Raising a lower bound with batches of operators: the out-of-plane π electrons of the molecule N#CC1=NO1 with its C3–O bond stretched to 1.70 Å

The molecule C₂N₂O (SMILES N#CC1=NO1, with its heavy atoms numbered from the left), with its C3–O bond stretched from 1.33 to 1.70 Å. Bond lengths in Å: N1–C2 1.15; C3–N4 1.25. We keep 6 electrons in 5 atom-centred combinations of RHF/6-31G orbitals, and freeze the other 28. They are 1 = p(N1), 2 = p(C2), 3 = p(C3), 4 = p(N4), 5 = p(O).

Let a_p and b_p remove an up and a down electron from orbital p, and E_pq = a_p†a_q + b_p†b_q. Then H = Σ h_pq E_pq + ½ Σ (pq|rs) (E_pq E_rs − δ_qr E_ps) is defined by these rounded integrals, with h_pq = h_qp and (pq|rs) = (qp|rs) = (rs|pq). Any others are set to zero. That can drop small repulsion integrals. With that and the rounding, this H is only a model of the active space. Energies are in millihartree.
h11 = −1548, h22 = −1752, h33 = −1986, h44 = −1945, h55 = −2277, h12 = −187, h13 = 24, h14 = −10, h23 = −133, h24 = 22, h25 = 4, h34 = −157, h35 = −44, h45 = −99
(11|11) = 759, (11|22) = 379, (11|33) = 201, (11|44) = 137, (11|55) = 136, (22|22) = 661, (22|33) = 337, (22|44) = 195, (22|55) = 186, (33|33) = 656, (33|44) = 361, (33|55) = 284, (44|44) = 764, (44|55) = 340, (55|55) = 803
(12|12) = 6, (23|23) = 4, (34|34) = 5, (45|45) = 2
(11|12) = −14, (11|13) = 6, (11|14) = 2, (11|15) = −3, (11|23) = −8, (11|24) = 2, (11|34) = −2, (22|12) = −8, (22|23) = −5, (22|24) = 5, (22|34) = −6, (33|12) = −7, (33|13) = 6, (33|23) = −6, (33|34) = −6, (44|12) = −2, (44|13) = 2, (44|14) = 2, (44|23) = −7, (44|24) = 5, (44|34) = −13, (44|35) = 2, (44|45) = −6, (55|12) = −2, (55|23) = −2, (55|35) = −2, (55|45) = −5

E₀ is the lowest energy of this finite-basis H for N↑ = 3 up and N↓ = 3 down electrons. Write u_p = a_p†a_p and d_p = b_p†b_p for the occupations. ⟨H⟩ is linear in the moments, the expectation values of normal-ordered products, which make up the reduced density matrices (RDMs). As H is real, we can take the state to be real, so that a product and its adjoint have the same moment. We also average every state over exchanging up and down, so that ⟨d1⟩ = ⟨u1⟩ and so on. Minimizing ⟨H⟩ over all values of the moments that meet a chosen set of necessary conditions is a semidefinite program, and gives a lower bound (the variational 2-RDM method, or bootstrap).

The N-representability conditions that we impose are:
- Sum rules: ⟨(N↑ − 3)X⟩ = ⟨(N↓ − 3)X⟩ = 0, where X is 1, a_p†a_q or b_p†b_q.
- Box bounds: a product of occupations has a moment between 0 and 1, and any other moment is within ±0.5.
- ⟨A†A⟩ ≥ 0 for each single operator A that is a product of one or two creators or annihilators.
- The square O†O has ⟨O†O⟩ ≥ 0 for every real combination O of the operators in a chosen basis, so that their moment matrix ⟨A†B⟩ is positive semidefinite. It has a block for each way of changing N↑ and N↓, up to exchanging them: a†a (with b†b and 1), a†b, aa, ba, a†a†, a†b†, a and a†. Complete blocks give the P (pair), Q (hole pair) and G (particle–hole) conditions.

This H is small enough to diagonalize, so we do that first. To make a trial state, we take the main kets of the exact lowest state, and optimize and round their amplitudes. This trial state, which we don't normalize, gives an upper bound. In its kets, pq creates the singlet pair a_p†b_q† + a_q†b_p†, and pp creates a_p†b_p†.
ψ = 50|12 34 55⟩ + 38|11 34 55⟩ + 35|12 33 55⟩ + 35|22 34 55⟩ + 30|12 44 55⟩ + 28|11 33 55⟩ + 22|22 44 55⟩ + 21|22 33 55⟩ + 19|11 44 55⟩ − 16|14 22 55⟩ − 16|14 33 55⟩ + 11|11 24 55⟩ − 10|12 35 44⟩ + 9|13 44 55⟩ − 8|11 35 44⟩ − 8|13 22 55⟩ − 8|14 23 55⟩ − 8|24 33 55⟩ + 7|11 23 55⟩ − 6|22 35 44⟩ + 6|23 44 55⟩ + 5|11 33 45⟩ + 5|12 33 45⟩ + 4|15 22 44⟩ − 3|11 25 44⟩ + 3|15 22 34⟩ + 3|22 33 45⟩ − 2|11 25 34⟩
Its energy is U ≈ −8031.581, and its correlation energy, counted from the determinant of its most occupied natural orbitals, is 70. The orbitals hold 1.04, 0.97, 1.04, 0.99 and 1.97 electrons, each rounded separately. By the gap we mean U minus the lower bound, and by a gain or loss a rise or fall of the lower bound. We also solve with complete blocks beforehand, and use that bound and E₀ to judge our progress and decide when to stop.

We start from the 35 operators that come nearest to annihilating ψ, and add 42 by a quick search that, after each solve, takes the candidate with the highest estimated gain per operator. That gives this basis:
Complete blocks: a†
Block a†a: a5†a1, a5†a2, a5†a3, a5†a4, b5†b1, b5†b2, b5†b3, b5†b4
Block a†b: all but a1†b1, a1†b2, a1†b5, a2†b1, a2†b2, a2†b5, a3†b3, a3†b5 and a4†b5
Block aa: a2a1, a3a1, a3a2, a4a2, a4a3
Block ba: all but b5a1, b5a2, b1a3, b2a3, b5a3, b1a4, b2a4, b5a4, b2a5, b3a5 and b5a5
Block a†a†: all but a1†a4†
Block a†b†: all but a1†b1†, a1†b3†, a2†b1†, a2†b4†, a3†b1†, a3†b4†, a4†b1†, a4†b2† and a4†b3†
Block a: all but a5
The bound is then −8151.8.

For a large molecule, one solve for each operator is too slow, so here we add batches of up to 7. A candidate is an operator or small group that would give its block a negative eigenvalue at the minimizer, and its square is that of the lowest eigenvector. In each round we shortlist up to 80 candidates, by cheap estimates that use ψ. Choices are made before rounding, and ties or very near ties are broken arbitrarily. Gains, losses and computed bounds follow from the rounded gaps, so a very small gain or loss shows as zero. Moments, matrix entries, weights and other diagnostics are each rounded from unrounded values, so they can disagree in the last digits, or show as zero when small. Numbers are computed in floating point unless they are called proved. Proved bounds are rounded outwards, and the windows between them come from the printed numbers, as do percentages. By the minimizer we mean the optimal moments, taken near their analytic centre if they aren't unique.

If a square averages to −v at the minimizer, forcing it up to zero should raise the bound by about kv²/2, where k is its stiffness. A new operator often gains more than that, since it allows other squares too. One extra solve gives the stiffness of every square: 1/k = gᵀ(∇²Φ)⁻¹g, where g is the gradient of that average with respect to the independent moments, and Φ = −μ Σ log det is the interior-point solver's barrier, summed over the blocks and scalar inequalities, at the central path's point with μ = gap/200.

Candidates can overlap, if they push the minimizer the same way. With C_ij = g_iᵀ(∇²Φ)⁻¹g_j, the overlap of two is C_ij/√(C_ii C_jj), and a batch's joint estimate is the maximum of w·v − wᵀCw/2 over weights w ≥ 0. We fill batches in several ways: by violation per operator, by estimate per operator, by whatever adds most to the joint estimate per operator, and by estimate within each of the two most promising blocks, if that gives a full batch that is new. We then solve again for each batch and keep the best. The gains of single candidates and pairs are shown only for comparison, and the pairs are mostly those with the lowest and highest overlaps.

The dual solution is a certificate: it writes ⟨H⟩ as the bound plus nonnegative terms, such as weighted squares. A term's slack is its value in ψ, so the slacks add up to the gap and show where the bound, or ψ, falls short. In a tight certificate, an operator's square can therefore have a large weight only if the operator nearly annihilates ψ. A certificate's split into squares isn't unique, so squares that we quote in different places can come from different splits.

Round 1. The gap is 120.2.
Terms with most slack, taking at most one from each block: the square of a1†b1† with weight 195 has 27; the square of a2†b4 + 0.69 a3†b1 − 0.68 a4†b3 + 0.65 a3†b4 + … with weight 85 has 15; the square of a2†a3† + 0.77 a1†a2† + 0.38 a1†a3† + 0.21 a2†a4† + … with weight 103 has 10.
The off-diagonal moments that lower the minimizer's energy most, relative to ψ, are ⟨a2†a3⟩ = 0.21 (0.14 in ψ; coefficient −532 in ⟨H⟩, counting every term with this moment), ⟨a4†a5⟩ = 0.16 (0.09 in ψ; coefficient −396 in ⟨H⟩) and ⟨a3†a5⟩ = 0.02 (−0.06 in ψ; coefficient −176 in ⟨H⟩).
The candidates in any of the batches:
add | lowest eigenvector of the enlarged matrix | eigenvalue −v | eigenvector's square in ψ | k | kv²/2 | gain
u1, u3, d1, d3 | 0.5 u1 + 0.5 d1 − 0.5 u3 − 0.5 d3 + … | −0.16 | 0.13 | 930 | 12 | 15.3
u2, u4, d4 | 0.5 u2 + 0.4 b5†b1 − 0.4 b5†b2 − 0.4 u4 + … | −0.064 | 0.10 | 550 | 1.1 | 1.1
a1†b1 | 0.5 a5†b3 + 0.4 a5†b4 − 0.4 a1†b1 + 0.3 a3†b1 + … | −0.071 | 0.043 | 64 | 0.2 | 1.4
a1†b2 | 0.6 a1†b3 − 0.5 a1†b2 − 0.3 a3†b4 + 0.3 a5†b2 + … | −0.051 | 0.040 | 79 | 0.1 | 1.2
a1†b5, a2†b5 | 0.5 a1†b5 − 0.5 a1†b4 + 0.5 a2†b5 − 0.4 a2†b4 + … | −0.11 | 0.039 | 1300 | 7.9 | 21.3
a2†b2 | 0.6 a5†b1 − 0.4 a2†b2 − 0.3 a3†b1 − 0.3 a1†b3 + … | −0.060 | 0.036 | 220 | 0.4 | 4.3
a3†b3 | 0.5 a3†b3 + 0.5 a5†b3 + 0.4 a4†b3 − 0.4 a4†b1 + … | −0.086 | 0.0079 | 74 | 0.3 | 11.0
a4†b5 | 0.6 a1†b4 − 0.4 a3†b1 − 0.3 a1†b3 − 0.2 a4†b5 + … | −0.0078 | 0.035 | 2000 | 0.1 | 1.0
a5a2 | 0.9 a3a2 − 0.3 a2a1 − 0.2 a4a2 − 0.2 a5a2 + … | −0.019 | 0.055 | 2000 | 0.4 | 0.6
b5a4 | 0.8 b4a4 − 0.3 b5a4 − 0.3 b4a5 − 0.2 b2a1 + … | −0.025 | 0.056 | 4600 | 1.4 | 2.7
a1†a4† | 0.7 a1†a4† + 0.4 a2†a4† + 0.4 a2†a3† + 0.3 a2†a5† + … | −0.12 | 0.025 | 10 | 0.1 | 4.1
a1†b1† | 0.8 a1†b1† + 0.6 a1†b2† + 0.2 a5†b2† + 0.2 a2†b5† + … | −0.17 | 0.006 | 16 | 0.2 | 50.5
a1†b3† | 0.5 a1†b3† + 0.5 a5†b1† + 0.4 a1†b4† + 0.3 a1†b2† + … | −0.093 | 0.046 | 31 | 0.1 | 1.6
a3†b4† | 0.6 a4†b4† + 0.5 a3†b4† − 0.4 a4†b5† + 0.3 a3†b3† + … | −0.11 | 0.004 | 200 | 1.2 | 19.7
a4†b1† | 0.5 a4†b1† + 0.5 a1†b4† + 0.3 a5†b1† + 0.3 a1†b5† + … | −0.084 | 0.056 | 20 | 0.1 | 0.3
a4†b3† | 0.6 a4†b4† + 0.5 a4†b3† − 0.4 a5†b4† + 0.3 a3†b3† + … | −0.11 | 0.006 | 190 | 1.1 | 19.7
Some pairs of them:
one | other | overlap | gain from both
u1, u3, d1, d3 | u2, u4, d4 | −0.15 | 22.6
a3†b3 | a4†b3† | 0.94 | 24.6
a1†a4† | a1†b3† | 0.00 | 5.9
a3†b4† | a4†b3† | 1.00 | 19.8
The batches:
filled by | candidates | sum of estimates | joint estimate | gain
most violated | a1†b1†; a1†a4†; a4†b3†; a3†b4†; a1†b3†; a3†b3; a4†b1† | 3.1 | 1.6 | 78.6
highest estimates | a1†b5, a2†b5; u1, u3, d1, d3; b5a4 | 21.3 | 19 | 32.5
best joint estimate | a1†b5, a2†b5; u1, u3, d1, d3; a5a2 | 20.3 | 19 | 30.9
block a†a only | u1, u3, d1, d3; u2, u4, d4 | 13.1 | 14 | 22.6
block a†b only | a1†b5, a2†b5; a2†b2; a3†b3; a1†b1; a1†b2; a4†b5 | 9.0 | 9.1 | 33.8
We keep a3†b3, a1†a4†, a1†b1†, a1†b3†, a3†b4†, a4†b1† and a4†b3†. To see why a4†b3 and a3†b3 go together, note that a4†b3|12 33 55⟩ = −a3†b3|12 34 55⟩. These kets have amplitudes 35 and 50 in ψ, so they cancel in a4†b3 + 0.7 a3†b3. Its square averages to 0.017 in ψ, against 0.16 for a4†b3 alone. The new certificate has a3†b3 in the square of a4†b3 + 0.72 a5†b3 + 0.62 a3†b3 − 0.58 a3†b4 + …, with weight 55.

Round 2. The gap is 41.6.
Slack in each block or other part of the certificate, leaving out any that rounds to zero: a†a 0.5, a†b 7.5, ba 8.0, a†a† 14.6, a†b† 11.0.
Terms with most slack: the square of a1†a4† + 0.43 a2†a4† + 0.36 a1†a3† + 0.35 a2†a3† + … with weight 136 has 10; the square of a1†b1† + 0.93 a1†b2† + 0.59 a2†b3† + 0.46 a2†b2† + … with weight 56 has 6.
Off the diagonal, the energy is lowered most by ⟨a2†a3⟩ = 0.19 (0.14 in ψ; coefficient −532 in ⟨H⟩), ⟨a4†a5⟩ = 0.13 (0.09 in ψ; coefficient −396 in ⟨H⟩) and ⟨a3†a5⟩ = −0.047 (−0.063 in ψ; coefficient −176 in ⟨H⟩).
The candidates in any of the batches:
add | eigenvector | −v | in ψ | k | kv²/2 | gain
u1, u3, d1, d3 | 0.5 u1 + 0.5 d1 − 0.4 u3 − 0.4 d3 + … | −0.11 | 0.12 | 850 | 5.1 | 5.5
a2†a3, a2†a4, b1†b3 | 0.6 b1†b3 − 0.6 a2†a4 + 0.4 a2†a3 − 0.2 a5†a4 + … | −0.070 | 0.12 | 410 | 1.0 | 1.6
a1†b2 | 0.6 a1†b2 + 0.5 a3†b4 − 0.4 a3†b3 + 0.2 a3†b2 + … | −0.10 | 0.042 | 55 | 0.3 | 3.2
a2†b1 | 0.6 a2†b1 + 0.4 a3†b4 − 0.3 a3†b3 + 0.3 a4†b3 + … | −0.086 | 0.049 | 7.3 | <0.1 | 0.3
b5a1 | 0.6 b4a4 + 0.4 b3a3 − 0.4 b4a3 + 0.1 b5a1 + … | −0.0062 | 0.014 | 32000 | 0.6 | 1.4
b5a2 | 0.6 b2a1 − 0.5 b1a1 + 0.3 b3a3 + 0.1 b5a2 + … | −0.0058 | 0.0085 | 31000 | 0.5 | 1.4
b1a3 | 0.6 b3a2 − 0.4 b2a2 + 0.4 b1a3 − 0.3 b3a3 + … | −0.072 | 0.044 | 42 | 0.1 | 3.9
b1a3, b1a4 | 0.6 b3a2 − 0.5 b1a4 + 0.4 b1a3 − 0.2 b3a1 + … | −0.14 | 0.045 | 15 | 0.1 | 4.0
b2a3 | 0.6 b2a3 + 0.5 b3a1 − 0.4 b3a2 − 0.3 b4a1 + … | −0.13 | 0.081 | 150 | 1.3 | 4.0
b5a3 | 0.7 b4a4 − 0.5 b3a4 − 0.2 b4a2 − 0.1 b5a3 + … | −0.0068 | 0.015 | 11000 | 0.3 | 1.2
b5a4 | 0.9 b4a4 − 0.3 b3a4 − 0.2 b5a4 − 0.2 b4a5 + … | −0.018 | 0.014 | 28000 | 4.5 | 4.2
b3a5 | 0.4 b3a4 − 0.4 b4a3 − 0.4 b3a2 − 0.2 b3a5 + … | −0.0048 | 0.023 | 6400 | 0.1 | 0.3
a2†b1† | 0.7 a2†b1† − 0.5 a1†b3† − 0.4 a1†b2† + 0.2 a2†b2† + … | −0.063 | 0.0039 | 1100 | 2.2 | 2.9
a2†b4† | 0.6 a3†b2† − 0.5 a2†b4† − 0.3 a2†b3† − 0.3 a1†b4† + … | −0.083 | 0.10 | 4.7 | <0.1 | 1.6
a4†b2† | 0.6 a2†b3† − 0.5 a4†b2† − 0.4 a3†b2† − 0.3 a4†b1† + … | −0.075 | 0.078 | 5.2 | <0.1 | 0.3
Some pairs of them:
one | other | overlap | gain from both
a2†a3, a2†a4, b1†b3 | b5a4 | 0.02 | 5.6
a1†b2 | a2†b1 | 0.92 | 3.9
b2a3 | a4†b2† | −0.73 | 5.3
a2†b4† | a4†b2† | 0.97 | 1.7
The batches:
filled by | candidates | sum of estimates | joint estimate | gain
most violated | b2a3; a1†b2; a2†b1; a2†b4†; a4†b2†; b1a3, b1a4 | 1.7 | 3.3 | 7.5
highest estimates | b5a4; a2†b1†; u1, u3, d1, d3; b2a3 | 13.1 | 11 | 12.1
best joint estimate | b5a4; u1, u3, d1, d3; b2a3; a4†b2† | 10.9 | 12 | 12.6
block ba only | b5a4; b2a3; b5a1; b5a2; b5a3; b1a3; b3a5 | 7.4 | 5.9 | 8.8
block a†a only | u1, u3, d1, d3; a2†a3, a2†a4, b1†b3 | 6.1 | 5.8 | 7.6
We keep u1, u3, d1, d3, b2a3, b5a4 and a4†b2†. The new certificate has u3 in the square of u1 + 0.99 d1 − 0.97 u3 − 0.96 d3 + …, with weight 17.

Round 3. The gap is 29.04.
Slack by part: a†a 8.9, a†b 3.0, ba 4.3, a†a† 8.5, a†b† 4.3.
Terms with most slack: the square of u1 + d1 − 0.96 u3 − 0.96 d3 + … with weight 17 has 8; the square of a1†a4† + 0.34 a2†a4† + 0.32 a1†a3† + 0.21 a3†a5† + … with weight 154 has 6.
Off the diagonal, the energy is lowered most by ⟨a2†a3⟩ = 0.19 (0.14 in ψ; coefficient −532 in ⟨H⟩), ⟨a4†a5⟩ = 0.109 (0.087 in ψ; coefficient −396 in ⟨H⟩) and ⟨a3†a5⟩ = −0.055 (−0.063 in ψ; coefficient −176 in ⟨H⟩).
The candidates in any of the batches:
add | eigenvector | −v | in ψ | k | kv²/2 | gain
a1†a2 | 0.6 u1 + 0.4 d1 − 0.4 a1†a2 − 0.4 u3 + … | −0.031 | 0.067 | 11000 | 5.3 | 3.24
a2†a1 | 0.5 u1 − 0.5 u3 − 0.4 d3 + 0.3 a2†a1 + … | −0.029 | 0.068 | 12000 | 5.0 | 3.24
a2†a3 | 0.5 u3 − 0.4 u1 − 0.4 d1 + 0.2 a2†a3 + … | −0.0087 | 0.078 | 19000 | 0.72 | 0.84
a3†a1 | 0.7 b5†b2 − 0.4 b5†b3 − 0.3 b5†b1 + 0.2 a3†a1 + … | −0.0057 | 0.024 | 8400 | 0.14 | 0.43
a3†a4 | 0.6 u3 + 0.4 d3 − 0.4 u1 − 0.3 a3†a4 + … | −0.033 | 0.070 | 12000 | 6.5 | 3.95
a4†a3 | 0.5 u3 − 0.4 u1 − 0.4 d1 + 0.3 a4†a3 + … | −0.017 | 0.074 | 6000 | 0.87 | 1.11
b1†b2 | 0.6 d1 + 0.4 u1 − 0.4 b1†b2 − 0.4 d3 + … | −0.031 | 0.067 | 11000 | 5.3 | 3.24
b1†b2, b2†b1, d2 | 0.6 d1 − 0.4 d3 + 0.4 u1 + 0.3 b2†b1 + … | −0.060 | 0.043 | 6000 | 11 | 7.70
b2†b1 | 0.5 d1 − 0.5 d3 − 0.4 u3 + 0.3 b2†b1 + … | −0.029 | 0.068 | 12000 | 5.0 | 3.24
b3†b4 | 0.6 d3 + 0.4 u3 − 0.4 d1 − 0.3 b3†b4 + … | −0.033 | 0.070 | 12000 | 6.5 | 3.95
a1†b1, a1†b2 | 0.6 a4†b3 − 0.6 a1†b2 + 0.4 a1†b1 − 0.3 a4†b4 + … | −0.093 | 0.0050 | 82 | 0.35 | 0.75
b1a4 | 0.5 b1a4 − 0.5 b2a3 + 0.4 b4a1 − 0.4 b4a2 + … | −0.051 | 0.033 | 170 | 0.22 | 0.39
a2†b1† | 0.6 a2†b1† − 0.5 a1†b3† − 0.5 a1†b2† − 0.2 a2†b3† + … | −0.025 | 0.010 | 1500 | 0.47 | 0.78
a3†b1† | 0.5 a3†b1† − 0.5 a1†b3† + 0.4 a3†b2† − 0.3 a2†b3† + … | −0.047 | 0.020 | 5.2 | 0.01 | 0.76
Some pairs of them:
one | other | overlap | gain from both
a1†a2 | b1†b2 | 1.00 | 3.72
a2†a1 | b2†b1 | 1.00 | 3.28
a2†a1 | a2†b1† | −0.14 | 4.06
a3†a1 | b2†b1 | −0.01 | 3.29
The batches:
filled by | candidates | sum of estimates | joint estimate | gain
most violated | b1a4; a3†b1†; a1†b1, a1†b2; a3†a4; b3†b4; a1†a2 | 18.88 | 7.7 | 8.57
highest estimates | a3†a4; b3†b4; a1†a2; b1†b2; a2†a1; b2†b1; a4†a3 | 34.47 | 8.8 | 10.49
best joint estimate | a3†a4; b1†b2, b2†b1, d2; a2†b1†; a2†a3; a3†a1 | 18.83 | 14 | 14.03
We keep a2†a3, a3†a1, a3†a4, b1†b2, b2†b1, d2 and a2†b1†. The operator b2†b1 − d2 takes an electron from the antibonding combination of p(N1) and p(C2), φ1 − φ2 (where φ_p is orbital p), which holds only 0.06 down electrons. So its square averages to only 0.095 in ψ, against 0.49 for b2†b1 alone. The new certificate has b2†b1 in the square of d1 − 0.77 u3 − 0.64 d3 + 0.63 b2†b1 − 0.4 d2 + …, with weight 77.

Round 4. The gap is 15.01.
Slack by part: a†a 4.4, a†b 2.1, ba 3.7, a†a† 2.0, a†b† 2.8.
The candidates in any of the batches:
add | eigenvector | −v | in ψ | k | kv²/2 | gain
a1†a2 | 0.4 u3 − 0.4 u1 − 0.4 d1 + 0.3 a1†a2 + … | −0.0048 | 0.010 | 53000 | 0.61 | 0.77
a1†a3 | 0.4 a1†a3 + 0.4 a2†a3 + 0.4 u3 − 0.3 d1 + … | −0.0067 | 0.016 | 20000 | 0.45 | 0.83
a3†a2 | 0.5 u3 − 0.3 a3†a2 − 0.3 d1 + 0.3 d3 + … | −0.011 | 0.010 | 15000 | 0.91 | 2.25
a4†a3 | 0.5 d1 − 0.4 u3 − 0.3 a4†a3 + 0.3 u1 + … | −0.0081 | 0.0076 | 15000 | 0.49 | 0.78
b1†b3 | 0.5 d1 − 0.4 u3 − 0.3 d3 + 0.2 b1†b3 + … | −0.0041 | 0.0090 | 81000 | 0.68 | 0.92
b2†b3 | 0.5 d1 − 0.4 d3 − 0.4 u3 − 0.2 b2†b3 + … | −0.0047 | 0.0093 | 68000 | 0.75 | 0.83
b3†b2 | 0.5 a5†a2 − 0.4 u3 − 0.4 b5†b2 + 0.2 b3†b2 + … | −0.0074 | 0.010 | 21000 | 0.57 | 1.20
b3†b4 | 0.4 d1 + 0.4 b5†b2 − 0.4 d3 + 0.2 b3†b4 + … | −0.0044 | 0.0080 | 21000 | 0.20 | 0.43
b4†b1 | 0.4 d1 − 0.4 b5†b1 − 0.4 u3 − 0.2 b4†b1 + … | −0.0037 | 0.012 | 28000 | 0.19 | 0.47
a1†b1, a2†b2 | 0.5 a3†b3 + 0.5 a2†b2 + 0.5 a1†b1 + 0.4 a4†b4 + … | −0.068 | 0.0021 | 1.4 | <0.01 | 0.15
b5a1 | 0.4 b2a1 + 0.4 b2a2 − 0.4 b1a1 + 0.05 b5a1 + … | −0.00094 | 0.0054 | 29000 | 0.01 | 0.09
b5a2 | 0.5 b2a1 − 0.4 b1a1 + 0.3 b4a4 + 0.05 b5a2 + … | −0.00085 | 0.0060 | 25000 | 0.01 | 0.07
b1a3 | 0.5 b1a3 − 0.4 b2a3 + 0.4 b3a2 − 0.4 b3a1 + … | −0.030 | 0.013 | 3.8 | <0.01 | 0.17
b5a3 | 0.5 b4a4 − 0.5 b4a3 + 0.3 b3a4 + 0.1 b5a3 + … | −0.0019 | 0.0067 | 66000 | 0.12 | 0.34
b1a4 | 0.6 b3a2 − 0.5 b2a3 − 0.4 b3a1 + 0.3 b1a4 + … | −0.014 | 0.023 | 620 | 0.06 | 0.13
b2a4 | 0.5 b2a4 − 0.4 b4a2 − 0.4 b2a3 + 0.4 b4a3 + … | −0.022 | 0.020 | 3.9 | <0.01 | 0.06
b2a5 | 0.5 b4a2 + 0.4 b3a4 + 0.4 b3a1 − 0.1 b2a5 + … | −0.0017 | 0.012 | 4700 | 0.01 | 0.03
b3a5 | 0.6 b3a4 + 0.4 b4a2 − 0.4 b4a3 − 0.1 b3a5 + … | −0.0025 | 0.0065 | 13000 | 0.04 | 0.25
b5a5 | 0.9 b4a4 − 0.3 b4a3 − 0.2 b3a4 + 0.04 b5a5 + … | −0.0013 | 0.0031 | 310000 | 0.26 | 0.34
a2†b4† | 0.5 a2†b4† − 0.5 a4†b2† + 0.3 a1†b4† − 0.3 a4†b1† + … | −0.030 | 0.0081 | 2.2 | <0.01 | 0.04
a3†b1† | 0.5 a1†b3† − 0.5 a3†b1† − 0.3 a3†b2† + 0.3 a2†b3† + … | −0.037 | 0.010 | 2.0 | <0.01 | 0.04
Some pairs of them:
one | other | overlap | gain from both
a1†a2 | a4†a3 | −0.28 | 1.71
a1†a3 | a3†a2 | 0.21 | 2.85
b1a3 | a3†b1† | 1.00 | 0.28
b2a4 | a2†b4† | 1.00 | 0.12
The batches:
filled by | candidates | sum of estimates | joint estimate | gain
most violated | a3†b1†; a1†b1, a2†b2; a2†b4†; b1a3; b2a4; b1a4 | 0.06 | 0.07 | 0.77
highest estimates | a3†a2; b2†b3; b1†b3; a1†a2; b3†b2; a4†a3; a1†a3 | 4.46 | 3.0 | 4.73
best joint estimate | a3†a2; b2†b3; a4†a3; b4†b1; b3†b4; b5a5; b1†b3 | 3.48 | 3.5 | 4.99
block ba only | b5a5; b5a3; b1a4; b3a5; b5a1; b5a2; b2a5 | 0.51 | 0.44 | 1.43
We keep a3†a2, a4†a3, b1†b3, b2†b3, b3†b4, b4†b1 and b5a5.

Round 5. The gap is 10.02.
Slack by part: a†a 2.8, a†b 1.0, ba 2.8, a†a† 1.2, a†b† 2.2.
The candidates in any of the batches:
add | eigenvector | −v | in ψ | k | kv²/2 | gain
1 | 0.4 b5†b2 − 0.4 d2 − 0.3 d1 + 0.5 + … | −0.0026 | 0.0053 | 37000 | 0.13 | 0.33
a1†a4 | 0.6 b1†b3 + 0.5 b2†b3 − 0.3 a2†a3 − 0.3 a1†a4 + … | −0.0069 | 0.015 | 4500 | 0.11 | 0.32
u2 | 0.5 u3 + 0.3 d3 − 0.3 a3†a2 − 0.3 u2 + … | −0.0017 | 0.0038 | 81000 | 0.12 | 0.28
a2†a4 | 0.5 b2†b3 + 0.5 b1†b3 + 0.3 a2†a4 − 0.3 a2†a3 + … | −0.0082 | 0.013 | 3000 | 0.10 | 0.32
u4 | 0.5 u4 − 0.3 b5†b3 − 0.3 d2 + 0.3 b5†b2 + … | −0.0052 | 0.0058 | 15000 | 0.20 | 0.41
u5 | 0.4 d2 − 0.3 b5†b2 − 0.3 b2†b3 − 0.3 u5 + … | −0.0022 | 0.0059 | 53000 | 0.13 | 0.32
b3†b1 | 0.5 a3†a1 − 0.5 b3†b1 − 0.4 a3†a2 − 0.4 b4†b1 + … | −0.017 | 0.022 | 2.0 | <0.01 | 0.16
d4 | 0.4 d4 + 0.4 b5†b2 + 0.3 b3†b4 − 0.3 a5†a3 + … | −0.0047 | 0.0075 | 15000 | 0.17 | 0.47
a1†b1, a2†b2 | 0.5 a3†b3 + 0.5 a2†b2 + 0.5 a1†b1 + 0.4 a4†b3 + … | −0.046 | 0.0017 | 1.2 | <0.01 | 0.16
a3†b5 | 0.6 a3†b4 − 0.5 a3†b3 − 0.3 a4†b3 − 0.08 a3†b5 + … | −0.0013 | 0.0036 | 120000 | 0.10 | 0.19
b5a1 | 0.5 b2a2 − 0.5 b1a1 − 0.4 b3a1 + 0.05 b5a1 + … | −0.00092 | 0.0049 | 76000 | 0.03 | 0.15
b5a2 | 0.6 b2a2 − 0.4 b3a1 − 0.3 b4a2 + 0.07 b5a2 + … | −0.0017 | 0.0078 | 33000 | 0.05 | 0.19
b1a3 | 0.5 b1a3 − 0.4 b2a3 − 0.4 b3a1 + 0.4 b3a2 + … | −0.024 | 0.015 | 2.4 | <0.01 | 0.34
b5a3 | 0.6 b4a4 − 0.4 b3a1 − 0.3 b4a3 + 0.1 b5a3 + … | −0.0015 | 0.0060 | 71000 | 0.08 | 0.30
b1a4 | 0.5 b3a1 − 0.5 b3a2 + 0.4 b4a2 − 0.3 b1a4 + … | −0.020 | 0.014 | 730 | 0.15 | 0.39
b2a5 | 0.4 b3a1 − 0.4 b2a2 + 0.4 b4a2 − 0.1 b2a5 + … | −0.0019 | 0.0087 | 13000 | 0.02 | 0.13
b3a5 | 0.7 b4a4 − 0.4 b3a4 − 0.3 b4a2 + 0.09 b3a5 + … | −0.00091 | 0.0040 | 89000 | 0.04 | 0.21
a2†b4† | 0.5 a4†b2† − 0.5 a2†b4† − 0.3 a1†b4† + 0.3 a4†b1† + … | −0.017 | 0.0063 | 1.5 | <0.01 | 0.02
a3†b1† | 0.6 a3†b1† − 0.6 a1†b3† − 0.3 a1†b4† + 0.3 a4†b1† + … | −0.033 | 0.013 | 1.0 | <0.01 | 0.02
Some pairs of them:
one | other | overlap | gain from both
u2 | d4 | −0.20 | 1.02
b3†b1 | b1a3 | 1.00 | 0.51
b3†b1 | a3†b1† | 1.00 | 0.18
b5a2 | b3a5 | 0.42 | 0.40
The batches:
filled by | candidates | sum of estimates | joint estimate | gain
most violated | a3†b1†; b1a3; a1†b1, a2†b2; b1a4; b3†b1; a2†b4† | 0.15 | 0.15 | 1.01
highest estimates | u4; d4; b1a4; u5; 1; u2; a1†a4 | 1.01 | 0.55 | 2.53
best joint estimate | u4; u2; a2†a4; a3†b5; b5a3; a1†a4; b3a5 | 0.75 | 0.78 | 2.29
block a†a only | u4; d4; u5; 1; u2; a1†a4; a2†a4 | 0.96 | 0.59 | 2.68
block ba only | b1a4; b5a3; b5a2; b3a5; b5a1; b2a5; b1a3 | 0.37 | 0.23 | 0.98
We keep the constant, a1†a4, u2, a2†a4, u4, u5 and d4. The operator u4 − a4†a3 takes an electron from the antibonding combination of p(N4) and p(C3), φ4 − φ3, which holds only 0.09 up electrons. So its square averages to only 0.15 in ψ, against 0.49 for u4 alone. The new certificate has u4 in the square of u2 + 0.88 u1 − 0.42 u4 + 0.37 a4†a3 − 1.48 + …, with weight 201.

Round 6. The gap is 7.34.
Slack by part: a†a 2.6, a†b 0.8, ba 1.9, a†a† 0.7, a†b† 1.3.
Terms with most slack: the square of u2 + 0.88 u1 + 0.45 d1 − 1.16 + … with weight 290 has 1.3; the square of b4a4 − 0.41 b4a3 + 0.32 b2a2 − 0.27 b3a3 + … with weight 197 has 0.8.
The candidates in any of the batches:
add | eigenvector | −v | in ψ | k | kv²/2 | gain
a1†a2 | 0.5 a1†a2 − 0.3 a4†a3 − 0.3 b1†b2 − 0.3 b5†b3 + … | −0.0044 | 0.0027 | 11000 | 0.11 | 0.23
a1†a3 | 0.5 a1†a3 − 0.5 b2†b3 − 0.5 b1†b3 + 0.5 a2†a3 + … | −0.0095 | 0.014 | 1.4 | <0.01 | 0.05
a2†a1 | 0.5 a2†a1 − 0.4 b2†b1 + 0.3 u1 − 0.3 u3 + … | −0.0035 | 0.0045 | 11000 | 0.07 | 0.25
a2†a5 | 0.4 d2 + 0.4 u2 − 0.3 b2†b3 + 0.05 a2†a5 + … | −0.00083 | 0.0046 | 150000 | 0.05 | 0.29
a4†a2 | 0.5 b5†b2 − 0.4 a4†a2 + 0.3 a4†a3 + 0.3 u3 + … | −0.0028 | 0.0053 | 13000 | 0.05 | 0.21
b1†b5 | 0.6 d1 − 0.4 u4 − 0.2 u5 − 0.03 b1†b5 + … | −0.00026 | 0.0012 | 2300000 | 0.08 | 0.16
b2†b5 | 0.5 u4 − 0.4 d1 − 0.4 d2 − 0.03 b2†b5 + … | −0.00024 | 0.0018 | 1800000 | 0.05 | 0.13
b3†b1 | 0.4 b3†b1 − 0.4 a3†a1 + 0.3 a3†a2 + 0.3 b4†b1 + … | −0.0092 | 0.017 | 2.2 | <0.01 | 0.17
b3†b2 | 0.4 u3 + 0.4 d3 − 0.4 d1 − 0.2 b3†b2 + … | −0.0010 | 0.0017 | 170000 | 0.09 | 0.18
b4†b3 | 0.5 b4†b3 − 0.4 b1†b2 + 0.4 d1 − 0.3 a4†a3 + … | −0.0035 | 0.0033 | 7600 | 0.05 | 0.18
a1†b1, a2†b2 | 0.5 a3†b3 + 0.5 a2†b2 + 0.5 a1†b1 + 0.4 a4†b4 + … | −0.038 | 0.0014 | 0.78 | <0.01 | 0.11
a3†b5 | 0.6 a3†b4 − 0.6 a3†b3 − 0.3 a4†b3 − 0.09 a3†b5 + … | −0.00085 | 0.0026 | 150000 | 0.05 | 0.13
b5a1 | 0.8 b1a1 − 0.4 b2a2 − 0.4 b2a1 − 0.06 b5a1 + … | −0.0010 | 0.0011 | 270000 | 0.14 | 0.14
b5a2 | 0.6 b1a1 − 0.5 b2a2 − 0.3 b3a3 − 0.06 b5a2 + … | −0.0010 | 0.0027 | 170000 | 0.09 | 0.13
b1a3 | 0.5 b3a1 − 0.5 b1a3 + 0.4 b2a3 − 0.4 b3a2 + … | −0.016 | 0.012 | 1.6 | <0.01 | 0.20
b5a3 | 0.5 b4a4 − 0.5 b4a3 + 0.4 b2a2 + 0.1 b5a3 + … | −0.0014 | 0.0038 | 130000 | 0.13 | 0.29
b1a4 | 0.5 b3a1 − 0.4 b3a2 + 0.4 b4a2 − 0.3 b1a4 + … | −0.0084 | 0.0094 | 1600 | 0.06 | 0.22
b2a5 | 0.4 b3a3 − 0.4 b3a1 + 0.3 b4a1 + 0.1 b2a5 + … | −0.00094 | 0.0053 | 30000 | 0.01 | 0.06
b3a5 | 0.6 b4a4 − 0.5 b3a4 + 0.5 b3a3 + 0.1 b3a5 + … | −0.0010 | 0.0026 | 110000 | 0.06 | 0.16
a2†b4† | 0.5 a2†b4† − 0.5 a4†b2† + 0.3 a1†b4† − 0.3 a4†b1† + … | −0.017 | 0.0076 | 1.0 | <0.01 | 0.04
a3†b1† | 0.5 a1†b3† − 0.5 a3†b1† − 0.3 a3†b2† − 0.3 a4†b1† + … | −0.022 | 0.0088 | 0.89 | <0.01 | 0.04
Some pairs of them:
one | other | overlap | gain from both
a2†a1 | b4†b3 | −0.17 | 0.37
b3†b1 | b1a3 | 1.00 | 0.38
b3†b1 | a3†b1† | 1.00 | 0.27
a1†b1, a2†b2 | b5a2 | 0.00 | 0.25
The batches:
filled by | candidates | sum of estimates | joint estimate | gain
most violated | a3†b1†; a1†b1, a2†b2; a2†b4†; b1a3; a1†a3; b3†b1 | 0.00 | <0.01 | 0.75
highest estimates | b5a3; b5a1; a1†a2; b3†b2; b5a2; b1†b5; a2†a1 | 0.71 | 0.38 | 1.03
best joint estimate | b5a3; b5a1; b3†b2; a3†b5; a2†a1; b1†b5; b4†b3 | 0.61 | 0.42 | 1.06
block ba only | b5a3; b5a1; b5a2; b1a4; b3a5; b2a5; b1a3 | 0.49 | 0.28 | 0.74
block a†a only | a1†a2; b3†b2; b1†b5; a2†a1; a2†a5; a4†a2; b2†b5 | 0.50 | 0.25 | 1.10
We keep a1†a2, a2†a1, a2†a5, a4†a2, b1†b5, b2†b5 and b3†b2.

Round 7. The gap is 6.24.
The candidates in any of the batches:
add | eigenvector | −v | in ψ | k | kv²/2 | gain
a1†a3 | 0.5 a1†a3 − 0.4 b1†b3 + 0.4 a2†a3 − 0.4 b2†b3 + … | −0.011 | 0.0093 | 1.3 | <0.01 | 0.09
a3†a5 | 0.5 a3†a4 − 0.3 u3 + 0.3 u4 − 0.07 a3†a5 + … | −0.00053 | 0.0031 | 220000 | 0.03 | 0.10
b3†b1 | 0.5 b3†b1 − 0.5 a3†a1 + 0.4 a3†a2 − 0.3 b3†b2 + … | −0.017 | 0.012 | 1.1 | <0.01 | 0.08
b4†b3 | 0.5 a4†a3 − 0.5 b4†b3 + 0.2 b1†b2 − 0.2 a4†a2 + … | −0.00084 | 0.0011 | 55000 | 0.02 | 0.05
a1†b1 | 0.6 a3†b3 + 0.4 a4†b4 + 0.3 a4†b3 + 0.2 a1†b1 + … | −0.0075 | 0.0067 | 4.8 | <0.01 | 0.01
a1†b1, a2†b2 | 0.5 a2†b2 + 0.5 a3†b3 + 0.5 a1†b1 + 0.4 a4†b4 + … | −0.044 | 0.0015 | 0.55 | <0.01 | 0.06
a1†b2 | 0.6 a4†b3 − 0.5 a4†b4 − 0.3 a5†b3 − 0.2 a1†b2 + … | −0.0037 | 0.0044 | 5400 | 0.04 | 0.09
a1†b5 | 0.5 a4†b3 + 0.5 a5†b2 − 0.4 a4†b4 − 0.03 a1†b5 + … | −0.00015 | 0.0015 | 230000 | <0.01 | 0.02
a2†b1 | 0.8 a5†b3 + 0.3 a5†b1 + 0.3 a4†b4 − 0.09 a2†b1 + … | −0.00031 | 0.0017 | 85000 | <0.01 | 0.01
a2†b5 | 0.7 a5†b2 − 0.4 a4†b4 − 0.3 a5†b5 + 0.022 a2†b5 + … | −0.00015 | 0.00087 | 66000 | <0.01 | 0.01
a3†b5 | 0.6 a3†b4 − 0.6 a3†b3 + 0.2 a5†b2 − 0.09 a3†b5 + … | −0.00082 | 0.0021 | 75000 | 0.03 | 0.09
a4†b5 | 0.6 a5†b2 − 0.5 a3†b3 − 0.4 a4†b4 + 0.1 a4†b5 + … | −0.00033 | 0.0015 | 46000 | <0.01 | 0.01
b5a1 | 0.8 b1a1 − 0.4 b3a3 − 0.3 b2a1 − 0.03 b5a1 + … | −0.00033 | 0.0011 | 290000 | 0.02 | 0.01
b5a2 | 0.6 b1a1 − 0.5 b3a3 − 0.4 b2a2 − 0.04 b5a2 + … | −0.00041 | 0.0015 | 220000 | 0.02 | 0.01
b1a3 | 0.5 b3a1 − 0.5 b1a3 + 0.4 b2a3 − 0.4 b3a2 + … | −0.015 | 0.011 | 1.2 | <0.01 | 0.00
b5a3 | 0.6 b4a4 − 0.5 b4a3 + 0.4 b2a2 + 0.09 b5a3 + … | −0.0010 | 0.0028 | 270000 | 0.14 | 0.14
b1a4 | 0.5 b2a2 − 0.4 b3a1 − 0.4 b1a2 + 0.1 b1a4 + … | −0.00055 | 0.0043 | 27000 | <0.01 | 0.02
b2a5 | 0.5 b3a3 + 0.5 b4a4 − 0.4 b3a4 + 0.07 b2a5 + … | −0.00034 | 0.0024 | 280000 | 0.02 | 0.04
b3a5 | 0.6 b3a4 − 0.5 b4a4 − 0.4 b3a3 − 0.1 b3a5 + … | −0.0010 | 0.0036 | 200000 | 0.10 | 0.17
a2†b4† | 0.5 a4†b2† − 0.5 a2†b4† − 0.4 a1†b4† + 0.3 a4†b1† + … | −0.016 | 0.0079 | 0.87 | <0.01 | 0.00
a3†b1† | 0.5 a1†b3† − 0.5 a3†b1† − 0.3 a4†b1† − 0.3 a3†b2† + … | −0.018 | 0.0078 | 0.84 | <0.01 | 0.00
Some pairs of them:
one | other | overlap | gain from both
a1†a3 | b3a5 | 0.00 | 0.27
b3†b1 | b1a3 | 1.00 | 0.14
b3†b1 | a3†b1† | 1.00 | 0.12
a1†b2 | a2†b1 | −0.21 | 0.20
The batches:
filled by | candidates | sum of estimates | joint estimate | gain
most violated | a1†b1, a2†b2; a3†b1†; b3†b1; a2†b4†; b1a3; a1†a3 | 0.00 | <0.01 | 0.51
highest estimates | b5a3; b3a5; a1†b2; a3†a5; a3†b5; b4†b3; b5a2 | 0.38 | 0.21 | 0.56
best joint estimate | b5a3; a1†b2; a3†b5; b3a5; a2†b1; a3†a5; b5a1 | 0.36 | 0.23 | 0.58
block ba only | b5a3; b3a5; b5a2; b5a1; b2a5; b1a4; b1a3 | 0.30 | 0.16 | 0.36
block a†b only | a1†b2; a3†b5; a2†b1; a1†b5; a4†b5; a2†b5; a1†b1 | 0.07 | 0.07 | 0.51
We keep a3†a5, a1†b2, a2†b1, a3†b5, b5a1, b5a3 and b3a5.

Round 8. The gap is 5.66.
The candidates in any of the batches:
add | eigenvector | −v | in ψ | k | kv²/2 | gain
a1†a3 | 0.5 a1†a3 − 0.5 b1†b3 + 0.4 a2†a3 − 0.4 b2†b3 + … | −0.014 | 0.010 | 1.1 | <0.01 | 0.11
a1†a5 | 0.4 u1 + 0.4 a2†a1 − 0.4 a1†a2 − 0.04 a1†a5 + … | −0.000081 | 0.0020 | 900000 | <0.01 | 0.02
a4†a1 | 0.3 d1 − 0.3 u1 + 0.3 u4 − 0.3 a4†a1 + … | −0.00062 | 0.0029 | 110000 | 0.02 | 0.08
a4†a5 | 0.6 u4 + 0.3 a3†a4 − 0.3 a4†a3 − 0.1 a4†a5 + … | −0.00018 | 0.0012 | 1200000 | 0.02 | 0.09
b1†b4 | 0.5 u1 − 0.3 a1†a2 − 0.3 d1 + 0.1 b1†b4 + … | −0.00046 | 0.0030 | 120000 | 0.01 | 0.06
b3†b1 | 0.5 b3†b1 − 0.4 a3†a1 + 0.4 a3†a2 − 0.4 b3†b2 + … | −0.012 | 0.010 | 1.2 | <0.01 | 0.10
b3†b5 | 0.4 a3†a4 + 0.3 d2 − 0.3 u1 + 0.06 b3†b5 + … | −0.00030 | 0.0032 | 180000 | 0.01 | 0.04
b4†b3 | 0.5 b5†b2 + 0.4 b4†b3 − 0.4 a4†a3 − 0.3 b1†b2 + … | −0.00051 | 0.0018 | 69000 | 0.01 | 0.02
b4†b5 | 0.4 u1 − 0.4 a3†a4 − 0.4 d4 + 0.08 b4†b5 + … | −0.00014 | 0.0013 | 940000 | 0.01 | 0.05
a1†b1 | 0.5 a3†b3 + 0.5 a1†b1 + 0.4 a2†b1 − 0.3 a1†b2 + … | −0.021 | 0.0014 | 0.80 | <0.01 | 0.10
a1†b5 | 0.7 a3†b4 − 0.4 a3†b3 − 0.3 a4†b3 + 0.07 a1†b5 + … | −0.00084 | 0.0017 | 210000 | 0.07 | 0.11
a2†b2 | 0.5 a2†b2 + 0.5 a4†b4 + 0.4 a3†b3 − 0.4 a2†b1 + … | −0.023 | 0.0019 | 0.82 | <0.01 | 0.53
a2†b5 | 0.7 a3†b4 − 0.3 a3†b3 − 0.3 a4†b3 − 0.06 a2†b5 + … | −0.00069 | 0.0014 | 300000 | 0.07 | 0.11
a4†b5 | 0.6 a3†b4 − 0.4 a5†b5 + 0.4 a4†b4 − 0.1 a4†b5 + … | −0.00037 | 0.0017 | 280000 | 0.02 | 0.05
b5a2 | 0.6 b3a3 + 0.4 b2a2 − 0.4 b4a4 + 0.06 b5a2 + … | −0.00016 | 0.0010 | 590000 | 0.01 | 0.02
b1a3 | 0.5 b3a1 − 0.4 b1a3 − 0.4 b3a2 + 0.4 b2a3 + … | −0.014 | 0.0085 | 1.2 | <0.01 | 0.04
a2†b4† | 0.5 a4†b2† − 0.5 a2†b4† + 0.3 a4†b3† − 0.3 a3†b4† + … | −0.011 | 0.0054 | 0.93 | <0.01 | 0.00
a3†b1† | 0.5 a1†b3† − 0.5 a3†b1† − 0.3 a3†b2† + 0.3 a2†b3† + … | −0.016 | 0.0069 | 0.79 | <0.01 | 0.00
Some pairs of them:
one | other | overlap | gain from both
a1†a3 | b1a3 | 1.00 | 0.15
a1†a5 | b4†b5 | −0.08 | 0.07
b3†b1 | a3†b1† | 1.00 | 0.11
a1†b1 | a2†b2 | 0.00 | 0.85
The batches:
filled by | candidates | sum of estimates | joint estimate | gain
most violated | a2†b2; a1†b1; a3†b1†; b1a3; a1†a3; b3†b1; a2†b4† | 0.00 | <0.01 | 1.11
highest estimates | a1†b5; a2†b5; a4†a1; a4†b5; a4†a5; b1†b4; b4†b5 | 0.22 | 0.13 | 0.40
best joint estimate | a1†b5; a4†a1; a4†a5; a4†b5; b5a2; b3†b5; a1†a5 | 0.15 | 0.14 | 0.39
block a†a only | a4†a1; a4†a5; b1†b4; b4†b5; b4†b3; b3†b5; a1†a5 | 0.08 | 0.05 | 0.30
We keep a1†a3, b3†b1, a1†b1, a2†b2, b1a3, a2†b4† and a3†b1†.

With 56 operators added, the bound is −8036.13 and the gap is 4.55. We stop here, because little is left to gain in this way.

To judge what completing one block would gain, we can add up kv²/2 over the negative eigenvectors that it would have at the last minimizer:
block | lowest eigenvalue | Σ kv²/2 | gain
a†a | −0.0043 | 0.13 | 0.28
a†b | −0.00086 | 0.07 | 0.18
aa | 0.0002 | 0 | 0.00
ba | −0.00088 | 0.05 | 0.10
Completing every block, which gives all of P, Q and G, would leave a gap of 4.00. Adding the T1 and T2 conditions as well, ⟨O†O + OO†⟩ ≥ 0 for every cubic O, would leave 2.459.

The sum-of-squares certificate for the conditions that we chose, rounded to rational numbers and verified in exact arithmetic, proves E₀ ≥ −8036.14. These are some of its main squares:
weight | operator | slack
458 | u1 + 0.74 d1 + 0.53 d2 − 1.27 + … | 0.78
204 | u3 + 0.57 d3 − 0.54 a3†a4 − 0.96 + … | 0.45
183 | b4a4 − 0.52 b4a3 − 0.2 b5a4 − 0.2 b4a5 + … | 0.45
177 | a2†b1 − 0.79 a1†b2 + 0.71 a1†b1 − 0.5 a2†b2 + … | 0.41
96 | d1 − 0.72 b1†b2 + 0.62 b2†b1 − 0.51 + … | 0.27
74 | d2 + 0.82 u2 + 0.39 b1†b2 − 0.82 + … | 0.32
The operator u3 − a3†a4 takes an electron from the antibonding combination of p(C3) and p(N4), φ3 − φ4, which holds only 0.09 up electrons. So its square averages to only 0.15 in ψ, against 0.52 for u3 alone.

With the trial state, we have proved −8036.14 ≤ E₀ ≤ −8031.58, a window of 4.56, or 6.5% of ψ's correlation energy. Our earlier diagonalization gave E₀ ≈ −8034.04, so the lower bound is off by 2.10 and the upper by 2.46.